Building the Kantorovich potential of three electrons on 6 sites of a square lattice

A finite lattice model has three electrons, at most one per site. The sites are A (0,0), B (0,1), C (1,1), D (1,2), E (0,3), F (1,3):

  A
  B C
    D
  E F

The gate-screened pair energy 120(1/r − 1/√(r² + 4)) is rounded to w = 66, 36, 18, 14, 7, 6 at squared distances r² = 1, 2, 4, 5, 9, 10. The mean occupations are ρ = A 0.7, B 0.5, C 0.3, D 0.5, E 0.2, F 0.8. A plan is a mixture of configurations (lists of occupied sites) with these means, and V is the least mean repulsion of any plan. No quantum state with these occupations has less.

The pair energies are
   B  C  D  E  F
A 66 36 14  7  6
B    66 36 18 14
C       66 14 18
D          36 66
E             66

Given any potential u on the sites, call a configuration's repulsion minus its sum of u its net energy. If c is the lowest of the 20 net energies, averaging gives V ≥ c + Σ u_i ρ_i. Start from the Hartree potential Σ_{j≠i} w_ij ρ_j, rounded: u = A 57, B 99, C 108, D 108, E 89, F 63. The lowest is BDE, with c = 90 − 99 − 108 − 89 = −206, so V ≥ −206 + 244 = 38.

If every lowest configuration has at most k electrons in a set S, but ρ(S) > k, raising u on S by δ gains δ(ρ(S) − k), until a fuller configuration ties. Each step scans many sets for an S with a large gain. It lists the configurations that are lowest, then one that ties with them soonest and its present net energy.
1. S = ABF has ρ = 2 but gets 1 from BDE. BCF has 2 there, at 98 − 99 − 108 − 63 = −172, so δ = 34. Now u = (91, 133, 108, 108, 89, 97), c = −240, V ≥ 72.
2. S = DF has ρ = 1.3 but gets 1 from BCF, BDE. BDF has 2 there, at 116 − 133 − 108 − 97 = −222, so δ = 18. Now u = (91, 133, 108, 126, 89, 115), c = −258, V ≥ 77.4.
3. S = A has ρ = 0.7 but gets none from BCF, BDE, BDF. ACF has 1 there, at 60 − 91 − 108 − 115 = −254, so δ = 4. Now u = (95, 133, 108, 126, 89, 115), c = −258, V ≥ 80.2.
4. S = AD has ρ = 1.2 but gets at most 1 from ACF, BCF, BDE, BDF. ADE has 2 there, at 57 − 95 − 126 − 89 = −253, so δ = 5. Now u = (100, 133, 108, 131, 89, 115), c = −263, V ≥ 81.2.
5. S = AB has ρ = 1.2 but gets 1 from ACF, ADE, BDE, BDF. ABF has 2 there, at 86 − 100 − 133 − 115 = −262, so δ = 1. Now u = (101, 134, 108, 131, 89, 115), c = −264, V ≥ 81.4.

The lowest configurations can now be mixed into ρ, and such a plan attains the bound:
probability | configuration | repulsion | sum of u
0.3 | ACF | 36 + 6 + 18 = 60 | 324
0.3 | BDF | 36 + 14 + 66 = 116 | 380
0.2 | ABF | 66 + 6 + 14 = 86 | 350
0.2 | ADE | 14 + 7 + 36 = 57 | 321
Hence V = 0.3·60 + 0.3·116 + 0.2·86 + 0.2·57 = 81.4, which is 40.42 below the mean field, Σ_{i<j} w_ij ρ_i ρ_j = 121.82. Relative to that 40.42, the gap was 107% initially, 23% after step 1, 3.0% after step 3 and 0.49% after step 4.